# Anderson's bound from overlapping clusters, with boundary terms: one N–H σ bond and two lone pairs of nitrosamine with its N1–H5 bond stretched to 1.40 Å

Nitrosamine (H₂N₂O, SMILES NN=O, with its heavy atoms numbered from the left), with its N1–H5 bond stretched from 1.01 to 1.40 Å. It lies in the xy plane. We keep 6 electrons in 4 atom-centred combinations of RHF/6-31G* orbitals, and freeze the other 18. They are 1 = sp(N1→H5), 2 = s(H5), 3 = pz(N1), 4 = p(O). Only the Coulomb integrals (pp|qq) and the larger exchange integrals (pq|pq) are kept, and the mean field of the others is included in h. Off-diagonal elements of h that are smaller than 40 millihartree are dropped.

H = Σ h_pq E_pq + ½ Σ (pq|rs) (E_pq E_rs − δ_qr E_ps), where E_pq = a†_p↑ a_q↑ + a†_p↓ a_q↓. It is defined by these rounded integrals, in units of 10 millihartree, with h_pq = h_qp and (pq|rs) = (qp|rs) = (rs|pq). Any others are zero.
h11 = −284, h22 = −188, h33 = −259, h44 = −221, h12 = −24, h14 = 4
(11|11) = 86, (11|22) = 43, (11|33) = 60, (11|44) = 23, (22|22) = 72, (22|33) = 32, (22|44) = 16, (33|33) = 59, (33|44) = 27, (44|44) = 77
(13|13) = 5

Proved bounds are rounded outwards, and the gaps between them come from the printed numbers. Means, estimates and other approximate numbers below are rounded one at a time, so a list of them can miss its exact total in the last digit, and one that shows as zero may just be small. The bounds and gains that are used to compare choices come from unrounded coefficients, so a proof with rounded ones can differ from them. Choices that are combined are tuned again together, so their gains do not simply add.

The aim is to bound the lowest energy E of 6 electrons from below. If H is a sum of terms H_c on small clusters, and each has the lowest level e_c, then every H_c − e_c is a sum of squares, and E ≥ Σ e_c. Let z1 = E_11 − 1 be the excess of electrons in orbital 1, S1 its spin, T12 = E_12 + E_21 a hop and P12 = (E_12² + E_21²)/2 a pair hop, and so on.

## A trial state

For an upper bound use a Gutzwiller state ψ. Start from the determinant with these molecular orbitals, given as unnormalized combinations of orbitals 1 to 4:
two electrons in each of (10, 9, 0, 0), (0, 0, 1, 0) and (0, 1, 0, 20)
Expand it in occupations of the original orbitals, and multiply each term by g_p for every doubly occupied p, with g = (0.9, 0.55, 1, 1).
Summing exactly over its determinants gives ⟨z⟩ ≈ (0.23, −0.23, 1.00, 1.00) and E ≤ −924.20.

## Making H short-ranged

Choose a few clusters so that every hop and exchange integral lies in one, preferring those whose couplings are strong and share an orbital: A = {1, 2, 3} and B = {1, 2, 4}. We allow at most four clusters of three orbitals, and stop sooner if an extra one would add little in that respect.
In terms of the z, H has the constant −753.5, the linear terms −117.5 z1 − 61 z2 − 113 z3 − 116.5 z4, and the repulsion ½ Σ J_pq z_p z_q, with J_pq = (pp|qq) − ½ (pq|pq) for p ≠ q and J_pp = (pp|pp). An exchange integral also contributes (pq|pq)(P_pq − 2 S_p·S_q). The repulsion reaches beyond the clusters, so split it into a part that fits inside them and a long-ranged part W(z) that is a sum of squares when the charges add up to zero. The more is kept inside, the less is lost with W. Tuned numerically for clusters that share each term equally, and rounded, the part inside is
25.6 z1² + 33 z2² − 18.3 z3² + 6.6 z4² + 23.7 z1 z2 − 1.3 z1 z3 − 3.7 z1 z4 − 6.7 z2 z3 − 4.4 z2 z4
Exact elimination shows that the rest, W, is nonnegative for charges that add up to zero. So W(z − m) ≥ 0 for m = (0.2, −0.2, 1, 1), which is near ⟨z⟩ and has the same sum as z. Dropping that square leaves W(z) − W(z − m), which has at most a constant and terms that are linear in z. Since Σ z = 2, we can also take a tuned chemical potential μ = 15.3 from every linear term and put it in the constant, which matters because the number of electrons in a cluster is not fixed. Then
H ≥ −834.924 − 44.2 z1 − 14.54 z2 − 1.68 z3 − 39.74 z4 + 25.6 z1² + 33 z2² − 18.3 z3² + 6.6 z4² + 23.7 z1 z2 − 1.3 z1 z3 − 3.7 z1 z4 − 6.7 z2 z3 − 4.4 z2 z4 − 24 T12 − 10 S1·S3 + 5 P13 + 4 T14

## Equal shares

Divide each term about equally among the clusters that contain it:
HA = −22.1 z1 − 7.3 z2 − 1.68 z3 + 12.8 z1² + 16.5 z2² − 18.3 z3² + 11.8 z1 z2 − 12 T12 − 1.3 z1 z3 − 10 S1·S3 + 5 P13 − 6.7 z2 z3
HB = −22.1 z1 − 7.24 z2 − 39.74 z4 + 12.8 z1² + 16.5 z2² + 6.6 z4² + 11.9 z1 z2 − 12 T12 − 3.7 z1 z4 + 4 T14 − 4.4 z2 z4

| cluster | lowest level, rounded down, with its three best numbers of electrons |
| --- | --- |
| A | −37.56 with 2 (singlet); −37.69 with 4 (singlet); −37.71 with 5 (doublet) |
| B | −52.25 with 4 (singlet); −52.22 with 5 (doublet); −29.38 with 6 (singlet) |

So E ≥ −834.924 − 37.71 − 52.25 = −924.884.

## Where the clusters disagree

The bound can be low because we dropped a square, or because the separate ground states of the clusters fail to fit together into one state of all the electrons. To fit, they must at least agree about the orbitals that they share. We compare seven types of operator on those orbitals: charges, squared charges, products of charges, hops, spin couplings, pair hops and hops times charges, by which we mean (z_p + z_q) T_pq. Here are the means in those ground states, for up to three operators of each type, on which they differ most.

| operator | in each cluster | in ψ |
| --- | --- | --- |
| z1 | 0.74 in A, 0.28 in B | 0.23 |
| z2 | 0.26 in A, −0.27 in B | −0.23 |
| z1² | 0.74 in A, 0.41 in B | 0.38 |
| z2² | 0.26 in A, 0.41 in B | 0.38 |
| z1 z2 | 0.00 in A, −0.41 in B | −0.38 |
| T12 | 0.88 in A, 1.83 in B | 1.84 |
| S1·S2 | 0.00 in A, −0.44 in B | −0.46 |
| P12 | 0.00 in A, 0.30 in B | 0.30 |
| (z1 + z2) T12 | 0.88 in A, 0.01 in B | 0.00 |

Adding x times an operator to one cluster and taking it from another leaves the sum unchanged. To first order it raises the bound by x times the difference of the means, so it should be added where its mean is larger. But that holds only until another level of a cluster becomes its lowest, which can be almost at once, as tuning μ tends to leave two levels nearly tied. So the means are only a guide. Even operators that aren't in H can be moved.

Here is the bound when some types of operator may be moved in the best way, with μ and the split of the repulsion tuned again each time (computed, not proved). With exactly equal shares it is about −924.78, and all the types together would give about −924.24. To find which of them matter, add them one at a time, best first. Stop at four, or once all the rest would gain less than 1 millihartree or 8% of the remaining gap to the upper bound. Besides rounding, two things can make a proof fall short of these bounds: its tuning favours small coefficients, and leaves W a safety margin.

Alone: charges, −924.24; squared charges, −924.71; products of charges, −924.73; hops, −924.76; spin couplings, −924.72; pair hops, −924.77; hops times charges, −924.76. Take the charges.

## A second bound

Tuned again for that choice, and rounded, the part inside is
13.4 z1² + 19.8 z2² + 38.5 z4² − 2.7 z1 z2 − 6.4 z1 z4 − 12.1 z2 z3
Exact elimination shows that the new W is also nonnegative for charges that add up to zero. With the same m, and μ = 2.1,
H ≥ −811.164 − 30 z1 − 0.34 z2 − 26.42 z3 − 88.92 z4 + 13.4 z1² + 19.8 z2² + 38.5 z4² − 2.7 z1 z2 − 6.4 z1 z4 − 12.1 z2 z3 − 24 T12 − 10 S1·S3 + 5 P13 + 4 T14

Letting the charges move, and rounding, gives
HA = −18 z1 + 5.8 z2 − 26.42 z3 + 6.7 z1² + 9.9 z2² − 1.4 z1 z2 − 12 T12 − 10 S1·S3 + 5 P13 − 12.1 z2 z3
HB = −12 z1 − 6.14 z2 − 88.92 z4 + 6.7 z1² + 9.9 z2² + 38.5 z4² − 1.3 z1 z2 − 12 T12 − 6.4 z1 z4 + 4 T14

| cluster | lowest level, rounded down, with its three best numbers of electrons |
| --- | --- |
| A | −44.38 with 4 (singlet); −44.4 with 5 (doublet); −35.52 with 6 (singlet) |
| B | −68.75 with 4 (singlet); −68.73 with 5 (doublet); −59.66 with 6 (singlet) |

So E ≥ −811.164 − 44.4 − 68.75 = −924.314.

The lower bound is at most 0.12 below the upper bound. Evaluating each nonnegative part in ψ shows where that slack lies.

| part | slack |
| --- | --- |
| the dropped square W(z − m) | 0.03 |
| cluster A, above its lowest level | 0.05 |
| cluster B, above its lowest level | 0.03 |
| rounding of the total and of the rows above | 0.01 |

## Result

So, rounding outwards, −924.32 ≤ E ≤ −924.20 is proved for this Hamiltonian. The window is 0.12 wide (about 1.2 millihartree). Diagonalizing in floating point gives E ≈ −924.24, which isn't part of the proof.

# The same method for the out-of-plane π electrons of phenylacetylene

Phenylacetylene (C₈H₆, SMILES C#Cc1ccccc1, with its heavy atoms numbered from the left). Bond lengths in Å: C1–C2 1.20; C3–C4, C5–C6, C6–C7, C3–C8 1.39; C4–C5, C7–C8 1.38. We keep 8 electrons in 8 atom-centred combinations of RHF/6-31G orbitals, and freeze the other 46. They are 1 = p(C1), 2 = p(C2), 3 = p(C3), 4 = p(C4), 5 = p(C5), 6 = p(C6), 7 = p(C7), 8 = p(C8). Only the Coulomb integrals (pp|qq) are kept, and the mean field of the others is included in h. Off-diagonal elements of h that are smaller than 40 millihartree are dropped.

H = Σ h_pq E_pq + ½ Σ (pq|rs) (E_pq E_rs − δ_qr E_ps), where E_pq = a†_p↑ a_q↑ + a†_p↓ a_q↓. It is defined by these rounded integrals, in units of 10 millihartree, with h_pq = h_qp and (pq|rs) = (qp|rs) = (rs|pq). Any others are zero.
h11 = −151, h22 = −186, h33 = −215, h44 = −196, h55 = −186, h66 = −183, h77 = −186, h88 = −196, h12 = −19, h23 = −14, h34 = −14, h38 = −14, h45 = −14, h56 = −14, h67 = −14, h78 = −14
(11|11) = 63, (11|22) = 35, (11|33) = 19, (11|44) = 14, (11|55) = 11, (11|66) = 10, (11|77) = 11, (11|88) = 14, (22|22) = 65, (22|33) = 33, (22|44) = 21, (22|55) = 14, (22|66) = 12, (22|77) = 14, (22|88) = 21, (33|33) = 65, (33|44) = 33, (33|55) = 21, (33|66) = 18, (33|77) = 21, (33|88) = 33, (44|44) = 63, (44|55) = 33, (44|66) = 20, (44|77) = 18, (44|88) = 20, (55|55) = 63, (55|66) = 32, (55|77) = 20, (55|88) = 18, (66|66) = 63, (66|77) = 32, (66|88) = 20, (77|77) = 63, (77|88) = 33, (88|88) = 63

The aim is to bound the lowest energy E of 8 electrons from below.

## A trial state

For an upper bound use a Gutzwiller state ψ. Start from the determinant with these molecular orbitals, given as unnormalized combinations of orbitals 1 to 8:
two electrons in each of (−1, 4, 20, 14, 0, −7, 0, 14), (0, 0, 0, 14, 20, 14, 0, −7), (0, 0, 0, −7, 0, 14, 20, 14) and (10, 7, 1, −1, 0, 1, 0, −1)
Expand it in occupations of the original orbitals, and multiply each term by g_p for every doubly occupied p, with g = (0.5, 0.95, 0.7, 0.65, 0.7, 0.65, 0.7, 0.65).
Summing exactly over its determinants gives ⟨z⟩ ≈ (0.01, −0.02, −0.02, 0.02, −0.01, 0.01, −0.01, 0.02) and E ≤ −997.26.

## Making H short-ranged

Choose a few clusters so that every hop and exchange integral lies in one, preferring those whose couplings are strong and share an orbital: A = {1, 2, 3}, B = {2, 3, 4}, C = {2, 3, 8}, D = {3, 4, 5}, F = {3, 7, 8} and G = {5, 6, 7}. We allow at most six clusters of three orbitals, and stop sooner if an extra one would add little in that respect.
In terms of the z, H has the constant −898, the linear terms −5.5 z1 − 3.5 z2 − 4.5 z3 − 5.5 z4 − 5.5 z5 − 7.5 z6 − 5.5 z7 − 5.5 z8, and the repulsion ½ Σ J_pq z_p z_q, with J_pq = (pp|qq). The repulsion reaches beyond the clusters, so split it into a part that fits inside them and a long-ranged part W(z) that is a sum of squares when the charges add up to zero. Tuned numerically for clusters that share each term equally, and rounded, the part inside is
12 z1² + 2 z2² + 7.5 z3² + 10.2 z4² + 6.1 z5² + 18.9 z6² + 6.1 z7² + 10.2 z8² − 13.4 z1 z2 − 10.6 z1 z3 − 9.5 z2 z3 − 1.6 z2 z4 − 1.6 z2 z8 − 3.6 z3 z4 − 6.2 z3 z5 − 6.2 z3 z7 − 3.6 z3 z8 − 8.4 z4 z5 + 1.3 z5 z6 − 6.4 z5 z7 + 1.3 z6 z7 − 8.4 z7 z8
Exact elimination shows that the rest, W, is nonnegative for charges that add up to zero. So W(z − m) ≥ 0 for m = (0, 0, 0, 0, 0, 0, 0, 0), which is near ⟨z⟩ and has the same sum as z. Dropping that square leaves W(z) − W(z − m), which has at most a constant and terms that are linear in z. Since Σ z = 0, we can also take a tuned chemical potential μ = −5 from every linear term and put it in the constant, which matters because the number of electrons in a cluster is not fixed. Then
H ≥ −898 − 0.5 z1 + 1.5 z2 + 0.5 z3 − 0.5 z4 − 0.5 z5 − 2.5 z6 − 0.5 z7 − 0.5 z8 + 12 z1² + 2 z2² + 7.5 z3² + 10.2 z4² + 6.1 z5² + 18.9 z6² + 6.1 z7² + 10.2 z8² − 13.4 z1 z2 − 10.6 z1 z3 − 9.5 z2 z3 − 1.6 z2 z4 − 1.6 z2 z8 − 3.6 z3 z4 − 6.2 z3 z5 − 6.2 z3 z7 − 3.6 z3 z8 − 8.4 z4 z5 + 1.3 z5 z6 − 6.4 z5 z7 + 1.3 z6 z7 − 8.4 z7 z8 − 19 T12 − 14 T23 − 14 T34 − 14 T38 − 14 T45 − 14 T56 − 14 T67 − 14 T78

## Equal shares

Divide each term about equally among the clusters that contain it:
HA = −0.5 z1 + 0.5 z2 + 0.1 z3 + 12 z1² + 0.7 z2² + 1.5 z3² − 13.4 z1 z2 − 19 T12 − 10.6 z1 z3 − 3.2 z2 z3 − 4.7 T23
HB = 0.5 z2 + 0.1 z3 − 0.3 z4 + 0.7 z2² + 1.5 z3² + 5.1 z4² − 3.2 z2 z3 − 4.7 T23 − 1.6 z2 z4 − 1.8 z3 z4 − 7 T34
HC = 0.5 z2 + 0.1 z3 − 0.3 z8 + 0.6 z2² + 1.5 z3² + 5.1 z8² − 3.1 z2 z3 − 4.6 T23 − 1.6 z2 z8 − 1.8 z3 z8 − 7 T38
HD = 0.1 z3 − 0.2 z4 − 0.3 z5 + 1.5 z3² + 5.1 z4² + 3 z5² − 1.8 z3 z4 − 7 T34 − 6.2 z3 z5 − 8.4 z4 z5 − 14 T45
HF = 0.1 z3 − 0.3 z7 − 0.2 z8 + 1.5 z3² + 3 z7² + 5.1 z8² − 6.2 z3 z7 − 1.8 z3 z8 − 7 T38 − 8.4 z7 z8 − 14 T78
HG = −0.2 z5 − 2.5 z6 − 0.2 z7 + 3.1 z5² + 18.9 z6² + 3.1 z7² + 1.3 z5 z6 − 14 T56 − 6.4 z5 z7 + 1.3 z6 z7 − 14 T67

| cluster | lowest level, rounded down, with its three best numbers of electrons |
| --- | --- |
| A | −27.74 with 2 (singlet); −28.23 with 3 (doublet); −27.74 with 4 (singlet) |
| B | −12.89 with 2 (singlet); −12.91 with 3 (doublet); −12.25 with 4 (singlet) |
| C | −12.88 with 2 (singlet); −12.84 with 3 (doublet); −12.23 with 4 (singlet) |
| D | −24.02 with 2 (singlet); −24.03 with 3 (doublet); −24.05 with 4 (singlet) |
| F | −24.02 with 2 (singlet); −24.03 with 3 (doublet); −24.05 with 4 (singlet) |
| G | −28.96 with 2 (singlet); −29.15 with 3 (doublet); −29.07 with 4 (singlet) |

So E ≥ −898 − 28.23 − 12.91 − 12.88 − 24.05 − 24.05 − 29.15 = −1029.27.

## Where the clusters disagree

The bound can be low because we dropped a square, or because the separate ground states of the clusters fail to fit together into one state of all the electrons. Here are the means in those ground states, for up to three operators of each type, on which they differ most.

| operator | in each cluster | in ψ |
| --- | --- | --- |
| z2 | −0.01 in A, −0.02 in B, −0.75 in C | −0.02 |
| z3 | 0.00 in A, 0.00 in B, −0.13 in C, 0.70 in D, 0.70 in F | −0.02 |
| z5 | 0.29 in D, −0.02 in G | −0.01 |
| z2² | 0.36 in A, 0.21 in B, 0.76 in C | 0.35 |
| z3² | 0.05 in A, 0.40 in B, 0.42 in C, 0.72 in D, 0.72 in F | 0.38 |
| z7² | 0.45 in F, 0.28 in G | 0.37 |
| z2 z3 | −0.04 in A, −0.14 in B, −0.03 in C | −0.03 |
| T23 | 0.48 in A, 1.09 in B, 0.93 in C | 0.56 |
| S2·S3 | −0.04 in A, −0.17 in B, −0.07 in C | −0.04 |
| P23 | 0.04 in A, 0.14 in B, 0.07 in C | 0.03 |
| (z2 + z3) T23 | 0.00 in A, −0.03 in B, −0.52 in C | −0.02 |
| z3 z4 | −0.26 in B, −0.14 in D | −0.13 |
| T34 | 1.60 in B, 1.09 in D | 1.21 |
| S3·S4 | −0.34 in B, −0.12 in D | −0.22 |
| P34 | 0.26 in B, 0.11 in D | 0.13 |
| (z3 + z4) T34 | 0.02 in B, 0.46 in D | −0.01 |
| z3 z8 | −0.26 in C, −0.14 in F | −0.13 |
| T38 | 1.68 in C, 1.09 in F | 1.21 |
| S3·S8 | −0.36 in C, −0.12 in F | −0.22 |
| P38 | 0.27 in C, 0.11 in F | 0.13 |
| (z3 + z8) T38 | −0.23 in C, 0.46 in F | −0.01 |

Here is the bound when some types of operator may be moved in the best way, with μ and the split of the repulsion tuned again each time (computed, not proved). With exactly equal shares it is about −1029.05, and all the types together would give about −1017.35.

Alone: charges, −1028.86; squared charges, −1027.60; products of charges, −1027.60; hops, −1024.30; spin couplings, −1026.05; pair hops, −1027.28; hops times charges, −1028.90. Take the hops.

Adding next: charges, −1024.20; squared charges, −1018.61; products of charges, −1023.86; spin couplings, −1022.61; pair hops, −1023.99; hops times charges, −1024.24. Take the squared charges.

## A second bound

Tuned again for that choice, and rounded, the part inside is
28.6 z1² + 21.6 z2² + 4.6 z3² + 19 z4² + 13.7 z5² + 10.8 z6² + 13.7 z7² + 19 z8² + 21.9 z1 z2 − 8.2 z1 z3 − 4.1 z2 z3 − 1.8 z3 z4 − 1.4 z3 z5 − 1.4 z3 z7 − 1.8 z3 z8 + 9.6 z4 z5 − 4.1 z5 z6 − 9.7 z5 z7 − 4.1 z6 z7 + 9.6 z7 z8
Exact elimination shows that the new W is also nonnegative for charges that add up to zero. With the same m, and μ = −5.1,
H ≥ −898 − 0.4 z1 + 1.6 z2 + 0.6 z3 − 0.4 z4 − 0.4 z5 − 2.4 z6 − 0.4 z7 − 0.4 z8 + 28.6 z1² + 21.6 z2² + 4.6 z3² + 19 z4² + 13.7 z5² + 10.8 z6² + 13.7 z7² + 19 z8² + 21.9 z1 z2 − 8.2 z1 z3 − 4.1 z2 z3 − 1.8 z3 z4 − 1.4 z3 z5 − 1.4 z3 z7 − 1.8 z3 z8 + 9.6 z4 z5 − 4.1 z5 z6 − 9.7 z5 z7 − 4.1 z6 z7 + 9.6 z7 z8 − 19 T12 − 14 T23 − 14 T34 − 14 T38 − 14 T45 − 14 T56 − 14 T67 − 14 T78

Letting the hops and squared charges move, and rounding, gives
HA = −0.4 z1 + 0.5 z2 + 0.1 z3 + 28.6 z1² + 20 z2² − 0.1 z3² + 21.9 z1 z2 − 19 T12 − 8.2 z1 z3 − 1.4 z2 z3 − 12.8 T23
HB = 0.5 z2 + 0.1 z3 − 0.2 z4 + 0.8 z2² + 1.1 z3² + 0.1 z4² − 1.4 z2 z3 − 0.6 T23 − 0.9 z3 z4 − 0.6 T34
HC = 0.6 z2 + 0.1 z3 − 0.2 z8 + 0.8 z2² + 1.1 z3² + 0.1 z8² − 1.3 z2 z3 − 0.6 T23 − 0.9 z3 z8 − 0.6 T38
HD = 0.1 z3 − 0.2 z4 − 0.2 z5 + 1.2 z3² + 18.9 z4² + 9.4 z5² − 0.9 z3 z4 − 13.4 T34 − 1.4 z3 z5 + 9.6 z4 z5 − 14 T45
HF = 0.2 z3 − 0.2 z7 − 0.2 z8 + 1.3 z3² + 9.4 z7² + 18.9 z8² − 1.4 z3 z7 − 0.9 z3 z8 − 13.4 T38 + 9.6 z7 z8 − 14 T78
HG = −0.2 z5 − 2.4 z6 − 0.2 z7 + 4.3 z5² + 10.8 z6² + 4.3 z7² − 4.1 z5 z6 − 14 T56 − 9.7 z5 z7 − 4.1 z6 z7 − 14 T67

| cluster | lowest level, rounded down, with its three best numbers of electrons |
| --- | --- |
| A | −32.38 with 2 (singlet); −32.41 with 3 (doublet); −32.4 with 4 (singlet) |
| B | −0.78 with 2 (singlet); −0.8 with 3 (doublet); −0.76 with 4 (singlet) |
| C | −0.83 with 2 (singlet); −0.82 with 3 (doublet); −0.78 with 4 (singlet) |
| D | −27.09 with 2 (singlet); −28.72 with 3 (doublet); −27.07 with 4 (singlet) |
| F | −27.09 with 2 (singlet); −28.7 with 3 (doublet); −26.93 with 4 (singlet) |
| G | −28.85 with 2 (singlet); −29.29 with 3 (doublet); −29.27 with 4 (singlet) |

So E ≥ −898 − 32.41 − 0.8 − 0.83 − 28.72 − 28.7 − 29.29 = −1018.75.

The lower bound is at most 21.49 below the upper bound.

| part | slack |
| --- | --- |
| the dropped square W(z − m) | 8.23 |
| cluster A, above its lowest level | 0.98 |
| cluster B, above its lowest level | 0.62 |
| cluster C, above its lowest level | 0.64 |
| cluster D, above its lowest level | 4.25 |
| cluster F, above its lowest level | 4.27 |
| cluster G, above its lowest level | 2.49 |
| rounding of the total and of the rows above | 0.01 |

## Result

So −1018.75 ≤ E ≤ −997.26 is proved for this Hamiltonian. The window is 21.49 wide (about 215 millihartree). Diagonalizing in floating point gives E ≈ −999.66, which isn't part of the proof.